Using the spin of an open shell in a 2-RDM bound: 8 electrons in 6 orbitals of SeS at 2.90 Å

SeS, with its nuclei 2.90 Å apart along z. We keep 8 electrons in 6 localized ROHF/def2-TZVP orbitals of the triplet, and freeze the other 42. Filled in the mean field: 1 = σ(Se–S), 2 = πx(Se–S), 3 = πy(Se–S). Half filled: 4 = πx*(Se–S), 5 = πy*(Se–S). Empty: 6 = σ*(Se–S).

H = Σ h_pq E_pq + ½ Σ (pq|rs)(E_pq E_rs − δ_qr E_ps), where E_pq = a_p†a_q + b_p†b_q, and a and b annihilate up and down electrons. Our bounds are for this finite model, defined by these rounded integrals, with h_pq = h_qp, (pq|rs) = (qp|rs) = (rs|pq) and all others zero. All energies are in millihartree.
h11 = −2578, h22 = −2336, h33 = −2336, h44 = −2310, h55 = −2310, h66 = −2362, h16 = 78, h24 = 85, h35 = 85
(11|11) = 378, (11|22) = 303, (11|33) = 303, (11|44) = 298, (11|55) = 298, (11|66) = 346, (22|22) = 306, (22|33) = 281, (22|44) = 308, (22|55) = 283, (22|66) = 297, (33|33) = 306, (33|44) = 283, (33|55) = 308, (33|66) = 297, (44|44) = 315, (44|55) = 288, (44|66) = 299, (55|55) = 315, (55|66) = 299, (66|66) = 342
(12|12) = 17, (13|13) = 17, (14|14) = 10, (15|15) = 10, (16|16) = 118, (23|23) = 12, (24|24) = 137, (25|25) = 12, (26|26) = 14, (34|34) = 12, (35|35) = 137, (36|36) = 14, (45|45) = 14, (46|46) = 15, (56|56) = 15
(11|16) = −16, (11|24) = −15, (11|35) = −15, (22|16) = −13, (22|24) = −15, (22|35) = −14, (33|16) = −13, (33|24) = −14, (33|35) = −15, (44|16) = −7, (44|24) = −7, (44|35) = −7, (55|16) = −7, (55|24) = −7, (55|35) = −7, (66|16) = −8, (66|24) = −8, (66|35) = −8
(12|14) = −1, (12|26) = −1, (12|46) = 15, (13|15) = −1, (13|36) = −1, (13|56) = 15, (14|26) = 12, (15|36) = 12, (16|24) = 103, (16|35) = 103, (23|25) = −1, (23|34) = −1, (23|45) = 13, (24|35) = 113, (25|34) = 12

How cheaply can we narrow the window on the energy E of the lowest triplet, and how much comes from its spin alone? The variational 2-RDM (two-electron reduced density matrix) lower bound, or bootstrap, is a semidefinite program. Its unknowns are the one- and two-body moments (expectation values), and it minimizes ⟨H⟩ under conditions that the true state meets. The moments that it finds, the minimizer, need not be those of any state. They can be taken real, and averaged over spin rotations and the changes of orbitals' signs that leave H unchanged. For an open shell, averaging over rotations makes the program smaller but the bound weaker. We start with the sum rules ⟨N⟩ = 8, ⟨E_pq N⟩ = 8⟨E_pq⟩ and ⟨S²⟩ = 2, and with ⟨O†O⟩ ≥ 0 for every O that removes two electrons (the P condition), adds two (Q) or moves one (G). Our plan from the start is to take the state with Sz = S in place of the average over rotations. In the first step we compare that with some cheap conditions, and then we set a target for the gap. At each later step we try further conditions, going on to larger ones, up to a limit, if none gains much. We shortlist them by their results, and from that list keep the cheapest that meets the target, or else the cheapest that gains at least two thirds as much as the best.

For orbital 1, say, α1 = a1†a1, β1 = b1†b1, α1′ = 1 − α1, n1 = E11, m1 = 2 − n1, S1 is its spin, and z1, s1 and d1 project on zero, single and double occupation. A configuration lists the number of electrons in each orbital. The upper bound comes from a truncated configuration-interaction (CI) trial state, here CI in the configurations 222110, 211220, 022112, 112211, 121121, 011222, 220112 and 202112, at −11276.97. Its main configurations, with their weights rounded down, are 222110 71.0%, 211220 15.3%, 022112 3.5%, 112211 3.3%, 121121 3.3%, 011222 3.0%. We build several such states with the help of full CI, which is affordable here, and pick one with a small error. Full CI also guides the search, by showing how much is left to gain. Numbers are computed in floating point unless they are called proved. Proved bounds are rounded outwards. Unproved energies and gains can be off by 1 in their last digit, as we round them so that they add up. Working uses the printed numbers, an expectation value given without working uses the unrounded moments, and a 0 may be a small number rounded.

Step 1. P, Q and G give −11293.40, which leaves a gap of 16.43. We show a few of the moments, rounded, in units of 10⁻³. We mostly pick ones that differ a lot from the trial state's, or that a test below depends on.
moment | meaning | trial state | minimizer
n6 | electrons in σ*(Se–S) | 205 | 342
m1n6 | holes in σ(Se–S) times electrons in σ*(Se–S) | 330 | 408
S1·S2 | spin correlation of σ(Se–S) and πx(Se–S) | −11 | −65
S1·S3 | spin correlation of σ(Se–S) and πy(Se–S) | −11 | −65
E64² | a pair from πx*(Se–S) to σ*(Se–S) | 0 | −103
E41E62 | electrons from σ(Se–S) to πx*(Se–S) and from πx(Se–S) to σ*(Se–S) | −29 | −133
E51E63 | electrons from σ(Se–S) to πy*(Se–S) and from πy(Se–S) to σ*(Se–S) | −29 | −133
Against the trial state, the minimizer changes the terms of H that move no electrons by +10.9. Among the others, it saves most on moving two electrons from σ(Se–S) and πx(Se–S) to πx*(Se–S) and σ*(Se–S) (−16.9), then two electrons from σ(Se–S) and πy(Se–S) to πy*(Se–S) and σ*(Se–S) (−16.9), then two electrons from πx(Se–S) and πy(Se–S) to πx*(Se–S) and πy*(Se–S) (−12.5).

To find the numbered tests, we scan thousands of simple inequalities at the minimizer, and pick a few that it breaks, favouring short ones with a large estimated gain.

Erdahl's T1 condition is ⟨O†O + OO†⟩ ≥ 0 for any sum O of products of three annihilators. The three-body terms cancel.
(1) This tests the amplitude for moving a pair from πx*(Se–S) to σ*(Se–S) with the T1 operators u = a1a6b6, v = a1a4b4 and w = a1a5b5, writing (u,v) for ⟨u†v + vu†⟩.
(u,u) = ⟨α1α6β6 + α1′α6′β6′⟩ = ⟨α1′ − α1′α6 − α1′β6 + α6β6⟩ = 102 − 102 − 102 + 87 = −15, which is already impossible
(v,v) = ⟨α1α4β4 + α1′α4′β4′⟩ = ⟨α1′ − α1′α4 − α1′β4 + α4β4⟩ = 102 − 57 − 72 + 179 = 152
(w,w) = ⟨α1α5β5 + α1′α5′β5′⟩ = ⟨α1′ − α1′α5 − α1′β5 + α5β5⟩ = 102 − 57 − 72 + 179 = 152
(u,v) = ⟨a6†b6†b4a4⟩ = −51
(u,w) = ⟨a6†b6†b5a5⟩ = −51
(v,w) = ⟨a5†b5†b4a4⟩ = 1
For O = 4u + v + w, (O,O) = 16(−15) + 152 + 152 + 8(−51) + 8(−51) + 2(1) = −750, which is impossible. The trial state gives 393. Mixing in 750/1143 ≈ 66% of the trial state would repair it, so alone it can close at most that much of the gap.

(2) X = n6 − m1, the electrons in σ(Se–S) and σ*(Se–S) less 2, takes integer values, so X² ≥ X.
⟨X⟩ = ⟨n6 − m1⟩ = 342 − 205 = 137
⟨X²⟩ = ⟨m1 + n6 + 2 z1 + 2 d6 − 2 m1n6⟩ = 205 + 342 + 2(66) + 2(87) − 2(408) = 37
⟨½X(X − 1)⟩ = ½(37) − ½(137) = −50, which is impossible. The trial state gives 3.3.

(3) The spin of σ(Se–S) can't pair fully with πx(Se–S) and πy(Se–S) at once. They have spin j ≤ 1, and its product with a spin ½ is at least −(j + 1)/2. So S1·(S2 + S3) ≥ −s1.
⟨s1 + S1·S2 + S1·S3⟩ = 73 + (−65) + (−65) = −57, which is impossible. The trial state gives 45. So alone it can close at most 57/102 ≈ 56% of the gap.

T2 is like T1, but for products of a creator followed by two annihilators. Braces limit O to some orbitals. Three sets in braces give the orbitals for each of O's three factors. Doublet or quartet limits O to that spin. We can ask that a few orbitals have a positive reduced density matrix, with only the electron numbers and spins that the other orbitals can complete. Its higher moments are new unknowns, shared with any other condition on those orbitals.
A condition's cost is its number of Lagrange multipliers: one for an equation or inequality, and r(r + 1)/2 for each spin block with r rows, which makes 2034 for P, Q and G. Its least eigenvalue is that of its matrix at the current minimizer, in the moments' units, with a row for each distinct product of operators. Its gain is the rise in the bound when we add it and solve again. A density matrix has a row for each allowed state. Higher moments are chosen to make the least eigenvalue as large as possible, even where kept conditions share them.
Instead of averaging over rotations, we can take the member |ψ⟩ of the multiplet with Sz = S. Its up and down moments are then separate unknowns, the sum rules say that N↑ − 5, N↓ − 3 and S₊ = Σ a_p†b_p annihilate it, and each block has one change in Sz instead of one spin.
To search for good orbitals for a type of condition, we estimate the gains of many choices, solve with up to three of the most promising, and list the best. Other candidates may just take the orbitals of a numbered test. In all we solve with 14 conditions, and list 11.
condition | cost | least eigenvalue | gain
(3) alone | 1 | – | 1.21
(1) alone | 1 | – | 0.64
(2) alone | 1 | – | 0.46
(1) with any coefficients | 6 | −42 | 0.65
(2) for every choice of orbitals | 15 | – | 0.49
density matrix of {1,2,3} | 77 | −2.0 | 1.21
quartet T1 | 210 | 36 | 0.00
doublet T1 on {4,5,6}{4,5,6}{1,3,5,6} | 351 | −45 | 0.73
T1 on {1,3,4,5,6} | 875 | −46 | 0.77
quartet T2 on {1,2,3,4,5} | 1275 | −29 | 1.33
P, Q and G for Sz = S | 5772 | – | 9.93
Taking Sz = S gains most in this table, but we put a low cap on the others' cost. Adding all of T1 instead would gain 0.90 at a cost of 2695. As planned, we take Sz = S from now on, and the gap falls to 6.50. We set a target of 0.7.

Step 2. The unit is now 10⁻⁴.
moment | meaning | trial state | minimizer
n6 | electrons in σ*(Se–S) | 2048 | 2762
z1 | σ(Se–S) empty | 661 | 579
α1 − β1 | spin density of σ(Se–S) | 354 | 143
α6 − β6 | spin density of σ*(Se–S) | 444 | 756
E61E42 | electrons from σ(Se–S) to σ*(Se–S) and from πx(Se–S) to πx*(Se–S) | −1639 | −2422

(4) This tests the amplitude for moving a pair from σ(Se–S) to πx(Se–S) with the T1 operators u = a1b1b6, v = a2b2b6 and w = a3b3b6.
(u,u) = ⟨α1β1β6 + α1′β1′β6′⟩ = ⟨β6 + α1′β1′ − α1′β6 − β1′β6⟩ = 1003 + 579 − 598 − 993 = −9, which is already impossible
(v,v) = ⟨α2β2β6 + α2′β2′β6′⟩ = ⟨β6 + α2′β2′ − α2′β6 − β2′β6⟩ = 1003 + 114 − 67 − 391 = 659
(w,w) = ⟨α3β3β6 + α3′β3′β6′⟩ = ⟨β6 + α3′β3′ − α3′β6 − β3′β6⟩ = 1003 + 114 − 67 − 391 = 659
(u,v) = ⟨a2†b2†b1a1⟩ = 164
(u,w) = ⟨a3†b3†b1a1⟩ = 164
(v,w) = ⟨a3†b3†b2a2⟩ = 58
For O = 5u − v − w, (O,O) = 25(−9) + 659 + 659 − 10(164) − 10(164) + 2(58) = −2071, which is impossible. The trial state gives 178.

Spin-resolved P, Q and G count only the part of O|ψ⟩ whose spin equals its Sz = M ≥ 0. With O′ = [S₊, O] and O″ = [S₊, O′], its squared norm is ⟨O†O⟩ − ⟨O′†O′⟩/(2M + 2) + ⟨O″†O″⟩/(2(2M + 2)(2M + 3)).
(5) O = 2 b2†b3† + b4†b5† leads to M = 0, and has O′ = 2 b2†a3† + 2 a2†b3† + b4†a5† + a4†b5† and O″ = 4 a2†a3† + 2 a4†a5†.
⟨O†O⟩ = ⟨1 − β4 − β5 + 4 β2′β3′ + β4β5 + 4 b4†b5†b3b2⟩ = 138
⟨O′†O′⟩ = ⟨2 − α4 − β4 − α5 − β5 + 4 β2′α3′ + 4 α2′β3′ − 8 a2†b3†b2a3 + β4α5 + α4β5 − 2 a4†b5†b4a5 − 4 a5†b4†b3a2 + 4 a5†b4†b2a3 + 4 a4†b5†b3a2 − 4 a4†b5†b2a3⟩ = 1613
⟨O″†O″⟩ = ⟨4 − 4 α4 − 4 α5 + 16 α2′α3′ + 4 α4α5 + 16 a4†a5†a3a2⟩ = 0
So the part with that spin has a squared norm proportional to 12⟨O†O⟩ − 6⟨O′†O′⟩ + ⟨O″†O″⟩ = 12(138) − 6(1613) + 0 = −8022, which is impossible. The trial state gives 3926. So alone it can close at most 8022/11948 ≈ 67% of the gap.

We solve with 26 conditions, and list 12. From a long list like this one we also drop some at random, but never the best of all.
condition | cost | least eigenvalue | gain
(5) alone | 1 | – | 0.04
(4) with any coefficients | 6 | −76 | 0.24
T1 on {6}{1,2,3}{1,2,3} | 168 | −76 | 0.24
T1 on {1,3,5,6} | 620 | −139 | 0.54
spin-resolved P | 906 | 0 | 0.00
spin-resolved Q | 906 | −155 | 0.09
T1 on {1,2,3,5,6} | 2660 | −153 | 1.01
spin-resolved G | 3960 | −363 | 0.70
T2 on {1,3,5,6}†{1,6}{1,3,5,6} | 5112 | −187 | 0.65
T2 on {1,3,5,6} | 8432 | −215 | 0.78
all of T1 | 8610 | −207 | 2.55
T2 on {1,2,3,4,6}†{1,6}{1,2,4,5,6} | 14600 | −274 | 1.55
We keep all of T1, and the gap falls to 3.95.

Step 3.
moment | meaning | trial state | minimizer
n6 | electrons in σ*(Se–S) | 2048 | 2707
α2 − β2 | spin density of πx(Se–S) | 1945 | 1722
α6 − β6 | spin density of σ*(Se–S) | 444 | 777
S1·S6 | spin correlation of σ(Se–S) and σ*(Se–S) | −94 | −267
E61E42 | electrons from σ(Se–S) to σ*(Se–S) and from πx(Se–S) to πx*(Se–S) | −1639 | −2268

T2′ extends T2 by letting each of its two squares add its own single annihilators, on any of the same orbitals, to O.
We solve with 11 conditions, and list 10.
condition | cost | least eigenvalue | gain
density matrix of {1,2,4} | 116 | – | 0.03
density matrices of {1,2,3}, {1,2,4}, {1,2,5} and {1,2,6} | 464 | – | 0.03
spin-resolved P | 906 | 97 | 0.00
spin-resolved Q | 906 | −87 | 0.08
spin-resolved G | 3960 | −111 | 0.21
T2 on {1,2,3,4,5,6}†{1,6}{1,4,5,6} | 11436 | −31 | 0.05
T2 on {1,2,3,4,6}†{1,6}{1,2,4,5,6} | 14600 | −57 | 0.24
T2′ on {2,3,4,5}†{1,2,3,6}{1,4,5,6} | 33908 | −66 | 0.19
T2 on {1,2,3,4,5,6}†{3,4,5}{1,2,3,4,5} | 35550 | −102 | 0.37
all of T2 | 102132 | −137 | 3.06
We keep all of T2, and the gap falls to 0.89.

We stop here, as the conditions have grown too costly.

The bound falls short of the target. All three spin-resolved conditions, in place of our additions, would leave 5.52. Leaving out each addition in turn would lose 0.00 and 3.06. For comparison, P, Q and G for Sz = S would leave 3.95 with all of T1 at a cost of 8610, or 0.89 with all of T2′ at a cost of 109632.

For the conditions that we kept, the Lagrange multipliers write H as a constant plus terms with nonnegative expectation values (a sum-of-squares certificate, too long to print). Rounding them and the trial state, checking in exact arithmetic and rounding the result outwards proves −11277.86 ≤ E ≤ −11276.96.
Evaluating the certificate in the trial state shows where the remaining gap is, rounded so as to add up: 0.06 in Q, 0.20 in G and 0.63 in all of T2. The other conditions have under 0.01 each. Full CI gives −11277.14, so 0.17 of the gap is the trial state's own error.